Critical couplings of the tail 1/r⁴ + 4/r⁸ outside a hard core in two dimensions, from Birman–Schwinger traces

In the continuum in two dimensions, H = −∇² − g v(r) (ħ = 1, mass ½), with v(r) = 1/r⁴ + 4/r⁸ outside a hard core at r = 1, where the wavefunction vanishes. Bound states with |m| = 1 appear at couplings g₁ < g₂ < …. Bound the first two from the sums Tₙ = Σⱼ gⱼ⁻ⁿ, then repeat for |m| = 2 and for |m| = 3.

Bounds are rounded outwards (lower ones down, upper ones up). Percentages come from the printed numbers.

At zero energy the decaying radial function is f/r, with f″ − f′/r = −g v f and f(∞) = 1. It fits the core when the Jost function D(g) = f(1) vanishes. In f = Σ(−g)ⁿfₙ, with f₀ = 1, the step from v fₙ to fₙ₊₁ turns r^(−p) into r^(2−p)/((p − 2)p). With D = Σ(−g)ⁿdₙ:

v f₀ = 1/r⁴ + 4/r⁸
f₁ = 1/(8r²) + 1/(12r⁶)
d₁ = 1/8 + 1/12 = 5/24 ≈ 0.2083333
v f₁ = 1/(8r⁶) + 7/(12r¹⁰) + 1/(3r¹⁴)
f₂ = 1/(192r⁴) + 7/(960r⁸) + 1/(504r¹²)
d₂ = 1/192 + 7/960 + 1/504 = 73/5040 ≈ 0.01448413
v f₂ = 1/(192r⁸) + 9/(320r¹²) + 157/(5040r¹⁶) + 1/(126r²⁰)
f₃ = 1/(9216r⁶) + 3/(12800r¹⁰) + 157/(1128960r¹⁴) + 1/(45360r¹⁸)
d₃ = 1/9216 + 3/12800 + 157/1128960 + 1/45360 = 51209/101606400 ≈ 0.0005039938
d₄ ≈ 0.00001052866, d₅ ≈ 1.466874×10⁻⁷, d₆ ≈ 1.460122×10⁻⁹

Decimals are shown rounded, and later steps use unrounded values. D is the determinant Π(1 − g/gⱼ) of a positive kernel, so T₁ = d₁, T₂ = d₁T₁ − 2d₂, and so on by Newton's identities:

T₂ = 25/576 − 73/2520 = 97/6720 ≈ 0.01443452
T₃ = 97/32256 − 73/24192 + 51209/33868800 = 5651/3763200 ≈ 0.001501648
T₄ = 5651/18063360 − 7081/33868800 + 51209/487710720 − 3671483/87178291200 ≈ 0.0001666558
T₅ ≈ 0.00001878479, T₆ ≈ 2.126277×10⁻⁶

Positivity means Tₙ^(−1/n) < g₁ < Tₙ₋₁/Tₙ. By Bonferroni's inequalities, the first zero of D cut off at order n is a lower bound for odd n and an upper one for even n. A validated node count gives 8.819580 < g₁ < 8.819581, and brackets give each printed bound's relative error, from the middle of that interval.

n | Tₙ^(−1/n) | Tₙ₋₁/Tₙ | zero at order n
1 | 4.80 (46%) | none | 4.80 (46%)
2 | 8.32 (5.7%) | 14.44 (64%) | none
3 | 8.732 (0.99%) | 9.62 (9.1%) | 8.03 (9.0%)
4 | 8.801 (0.21%) | 9.02 (2.3%) | 9.00 (2.0%)
5 | 8.8153 (0.049%) | 8.872 (0.59%) | 8.805 (0.17%)
6 | 8.8185 (0.012%) | 8.835 (0.17%) | 8.82053 (0.011%)

Four traces also define a 2×2 Ritz problem, (T₁ − gT₂)(T₃ − gT₄) = (T₂ − gT₃)², or g² − 86.58615g + 693.5693 = 0. Its roots G₁ ≈ 8.9315 and G₂ ≈ 77.655 give g₁ ≤ 8.94, 1.7 times closer than T₃/T₄, and g₂ ≤ 77.7. Taking G₂⁻⁴ ≈ 2.75×10⁻⁸ out of T₄ raises that trace's bound from 8.80126 to g₁ ≥ 8.80162, which removes 2.0% of its error. Taking G₁⁻² ≈ 0.012536 out of T₂ gives g₂ ≥ 22.9, which is 23% below the node count's g₂ ≈ 29.600.

For |m| = 2, the divisor is (p − 2)(p + 2):
v f₀ = 1/r⁴ + 4/r⁸
f₁ = 1/(12r²) + 1/(15r⁶)
d₁ = 1/12 + 1/15 = 3/20 = 0.15
v f₁ = 1/(12r⁶) + 2/(5r¹⁰) + 4/(15r¹⁴)
f₂ = 1/(384r⁴) + 1/(240r⁸) + 1/(720r¹²)
d₂ = 1/384 + 1/240 + 1/720 = 47/5760 ≈ 0.008159722
v f₂ = 1/(384r⁸) + 7/(480r¹²) + 13/(720r¹⁶) + 1/(180r²⁰)
f₃ = 1/(23040r⁶) + 1/(9600r¹⁰) + 13/(181440r¹⁴) + 1/(71280r¹⁸)
d₃ = 1/23040 + 1/9600 + 13/181440 + 1/71280 = 2069/8870400 ≈ 0.0002332477
d₄ ≈ 4.134668×10⁻⁶
T₂ = 9/400 − 47/2880 = 89/14400 ≈ 0.006180556
T₃ = 89/96000 − 47/38400 + 2069/2956800 = 1489/3696000 ≈ 0.0004028680
T₄ = 1489/24640000 − 4183/82944000 + 2069/59136000 − 158441/9580032000 ≈ 0.00002844706
Then g² − 131.4819g + 1644.785 = 0, so 13.693 ≤ g₁ ≤ 14.01 and, from T₂, 30.4 ≤ g₂ ≤ 117.5.

For |m| = 3, the divisor is (p − 2)(p + 4):
v f₀ = 1/r⁴ + 4/r⁸
f₁ = 1/(16r²) + 1/(18r⁶)
d₁ = 1/16 + 1/18 = 17/144 ≈ 0.1180556
v f₁ = 1/(16r⁶) + 11/(36r¹⁰) + 2/(9r¹⁴)
f₂ = 1/(640r⁴) + 11/(4032r⁸) + 1/(972r¹²)
d₂ = 1/640 + 11/4032 + 1/972 = 5791/1088640 ≈ 0.005319481
v f₂ = 1/(640r⁸) + 181/(20160r¹²) + 325/(27216r¹⁶) + 1/(243r²⁰)
f₃ = 1/(46080r⁶) + 181/(3225600r¹⁰) + 65/(1524096r¹⁴) + 1/(104976r¹⁸)
d₃ = 1/46080 + 181/3225600 + 65/1524096 + 1/104976 ≈ 0.0001299892
d₄ ≈ 2.013544×10⁻⁶
T₂ = 289/20736 − 5791/544320 = 7181/2177280 ≈ 0.003298152
T₃ = 122077/313528320 − 98447/156764160 + 2139653/5486745600 ≈ 0.0001513384
T₄ ≈ 0.0000178663432 − 0.0000175444566 + 0.0000153459471 − 8.0541760×10⁻⁶ ≈ 7.613658×10⁻⁶
Then g² − 181.0489g + 3165.562 = 0, so 19.038 ≤ g₁ ≤ 19.61 and, from T₂, 37.8 ≤ g₂ ≤ 162.

In these two cases node counts give g₁ ≈ 13.740 and 19.130, and g₂ ≈ 40.888 and 52.376, so g₂/g₁ goes from 3.36 to 2.98 and 2.74. Bargmann's 1/T₁ now falls short of g₁ by 51% and 56%, and T₂^(−1/2) by 7.4% and 9.0%. Since 19.61 < 22.9, the first |m| = 3 level binds before the second |m| = 1 level.